Saturation field of competing exchange on the bilayer J₁–J₂ honeycomb lattice, J = (1, 1, −1)

Spins 1/2 sit on the infinite bilayer J₁–J₂ honeycomb lattice. Its 2D cell has four sites (A1 to A4), and A2(−1,0) is A2 shifted by (−1,0) cells. Each cell's 20 bonds form three symmetry classes:
class 1, J₁ = 1: A1–A2, A1–A2(−1,0), A1–A2(0,−1), A3–A4, A3–A4(1,0), A3–A4(0,1) (in a layer, making separate nets)
class 2, J₂ = 1: A1–A1(1,0), A1–A1(0,1), A1–A1(1,−1), A2–A2(1,0), A2–A2(0,1), A2–A2(1,−1), A3–A3(1,0), A3–A3(0,1), A3–A3(1,−1), A4–A4(1,0), A4–A4(0,1), A4–A4(1,−1) (in a layer, making separate nets)
class 3, J₃ = −1: A1–A4, A2–A3 (rungs, making dimers)
H = Σ J Sᵢ·Sⱼ − h Σ Sᶻᵢ counts each bond once, with ħ = 1. Bound h*, the least h at which the fully polarized state is a ground state.

Bounds are rounded outwards (lower ones down, upper ones up), and a tiny safety margin can shift even round values. Gaps come from the printed bounds.

Let p₁, p₂, p₃ average the singlet projector Π = 1/4 − S·S by class, and n average ν = 1/2 − Sᶻ. A cell's energy exceeds the polarized state's by −6p₁ − 12p₂ + 2p₃ + 4hn. Since 0 ≤ Πᵢⱼ ≤ νᵢ + νⱼ, and the antiferromagnetic couplings sum to 9 at A1, h* ≤ 9.

Give a magnon, or one flipped spin, the amplitudes u = 1, −1, −1, 1 on A1, A2, A3, A4, changing sign with each step along the second axis. A bond's Π is then (Δu)²/2, and by class Σ(Δu)² is 4 × 2² = 16, 8 × 2² = 32 and 0. So h* ≥ (16 + 32)/(2 × 4) = 6.

This optimized state lies below the polarized one for h under its entry, by interval arithmetic.
state | h* ≥
one magnon, with Bloch phases (85°, −145°) per cell | 6.124
A search for compact bound states of two, three or four magnons found none that beats one magnon.

Spread the coefficients of −6p₁ − 12p₂ + 2p₃ + 4hn over a cluster to make an operator W, perhaps with added terms whose weights cancel over equivalent places. If W ≥ 0, then summing its symmetry copies shows that no state lies below the polarized one, so h* ≤ h. Here is one of 11 clusters tried with tuned weights, the best trade-off of bound and simplicity in its size range:
I, A1 with four of its ten neighbours: A1, A4, A2, A2(−1,0), A2(0,−1)
The table has the best h at which a search by Newton's method certified each, to 0.001, with the number of free weights in brackets.
cluster | sites | equal weights | tuned weights | added pair terms | added three-site terms | gap relative to 6.124 | seconds
I | 5 | 8.751 | 6.126 (2) | none free | none free | 0.033% | 0.4

At h = 6.13, number the sites of I from 1 to 5 and share out these weights evenly:
Π, class 1, total −6: −6 over 1–3, 1–4, 1–5
Π, class 2, total −12: −12 over 3–4, 3–5, 4–5
Π, class 3, total 2: 2 over 1–2
ν, total 24.52: 3.5 over 1; 0 over 2; 21.02 over 3, 4, 5
With 1 to 5 flipped spins, W's lowest levels are 0.00027, 0.061, 2.3, 11, 25. Interval Cholesky factorization proves W ≥ 0.00026 outside the polarized state, where it vanishes, so h* ≤ 6.13. The table's 6.126 comes from a separate certificate at that h, with the weights tuned to seven decimals.

The best upper bound is the table's entry for I with tuned weights, whose certificate isn't printed. So 6.124 ≤ h* ≤ 6.126. The two sides are only 0.002 apart.